Bosons with density-assisted hopping on the dimerized chain at filling 1/2

Each site of the infinite dimerized chain (odd and even bonds alternate) holds any number of bosons, n = b†b. A site has 1 odd bond and 1 even bond.
H = −Σ_odd K_ij − ¼ Σ_even K_ij + Σ u_i, with K_ij = b_i†b_j + 0.2b_i†(n_i + n_j)b_j + h.c. and u = (3/2)n(n − 1).
Bound e, the lowest energy per site at mean density ⟨n⟩ = 1/2.

Bounds and percentage ranges are rounded outwards (lower ends down, upper ends up). Gaps and other percentages come from the printed numbers.

Anderson's bound writes H as a sum of overlapping cluster Hamiltonians h, each at least its lowest level. A chemical potential handles the density: replacing u by v = u + n shifts e by 0.5. Each h conserves N = Σ n, so small N can be diagonalized (levels at or near the minimum are rounded down, to certified floors). For the tail of large N, h is bounded by a sum of one-site floors, since K_ij ≤ κ_i + κ_j with κ = 0.8n + 0.4n².
An odd bond has h = −K₁₂ + 0.8(v₁ + v₂). On |1, 1⟩, |2, 0⟩ (symmetrized) it is [1.6, −2.4; −2.4, 4]. For N = 0…2 the lowest levels are 0, −0.20001, 0.1167. For whole n the floor is 0.8n² − 1.2n ≥ n − 1.4 on each end, so h ≥ N − 2.8, which is at least 0.2 from N = 3 on.
An even bond has 1/4 times the h of an odd bond.
So e ≥ −0.5 + 1/2 × (−0.20001) + 1/2 × (−0.05001) ≥ −0.6251.

For the star of bonds around a site, let h be 0.51u + 0.45n at the centre, plus 0.33u + 0.39n − 0.5K for its odd neighbour, plus 0.16u + 0.06n − 0.125K for its even neighbour. For N = 0…4 the lowest levels are 0, −0.1229, −0.12342, 0.0242, 0.4013. For whole n the floor is 0.515n² − 0.815n ≥ 0.6n − 0.9 on the centre, 0.295n² − 0.505n ≥ 0.6n − 1.03 on one tip and 0.19n² − 0.28n ≥ 0.6n − 1 on one tip, so h ≥ 0.6N − 2.93, which is at least 0.07 from N = 5 on. The stars add up to H with u replaced by u + 0.9n, so e ≥ −0.45 − 0.12342 ≥ −0.5735.

Trial states bound e from above. The best Gutzwiller product of one-site states that was found has probabilities P(0), P(1), … ≈ 0.543, 0.415, 0.040, 0.002, <0.001, … with |⟨b⟩| = 0.67. From its unrounded amplitudes, on-site energy 0.13382 and hopping −0.63339 give e ≤ −0.4995. Products of clusters of 2 sites, holding all the odd bonds, give −0.5348. Matrix-product states of bond dimension 2, 4, 8 and 12 give −0.5442, −0.5498, −0.5505 and −0.5506.

In the table, a cluster's bonds first have equal weights within a class, each with its share of its ends. Then each u, n and bond gets its own weight. The chemical potential is optimized for every entry. Sectors up to the listed N are certified one by one, on symmetric states, which hold the lowest level by Perron–Frobenius. An asterisk means that the tail's floor is reached, so a higher N could do better. Gaps from the reweighted bounds to −0.5506 are relative to T = 0.601, the size of the hopping energy in the matrix-product state.
clusters | sites | N ≤ | states in the largest sector | e ≥ (equal) | e ≥ (reweighted) | gap | seconds
bonds | 2, 2 | 24 | 13 | −0.6251 | −0.6251 | 12% | 0.2
stars | 3 | 5 | 21 | −0.5753 | −0.5732 | 3.8% | 0.1
4 consecutive sites | 4, 4 | 8 | 85 | −0.5762 | −0.5711 | 3.4% | 0.5
5 consecutive sites | 5 | 8 | 495 | −0.5643 | −0.5603 | 1.6% | 0.6
6 consecutive sites | 6, 6 | 13 | 4284 | −0.5654 | −0.5595 | 1.5% | 4
7 consecutive sites | 7 | 12 | 18564 | −0.5602 | −0.5558* | 0.87% | 12
8 consecutive sites | 8, 8 | 14 | 58200 | −0.5608 | −0.5555* | 0.82% | 50

For the 8 consecutive sites, leaving the weights of n, of u or of the bonds unoptimized gives −0.5582, −0.5587 or −0.5590. With all weights free, also making equivalent sites agree on every P(n) up to n = 4 gives −0.5554. Thus −0.5554 ≤ e ≤ −0.5506, and the Gutzwiller bound is too high by 8.5% to 9.4% of T.

With the hopping scaled by s, using reweighted 6 consecutive sites:
s | e ≥ | Gutzwiller e ≤ | its largest |⟨b⟩|
1/4 | −0.1301 | −0.0907 | 0.56
1/2 | −0.2663 | −0.2077 | 0.62
3/4 | −0.4095 | −0.3464 | 0.65
5/4 | −0.7153 | −0.6618 | 0.68
As e is concave in s, the true hopping energy at s = 1 is at least (−0.7153 + 0.5506)/0.25 = −0.6588 and at most (−0.5506 + 0.2663)/0.5 = −0.5686.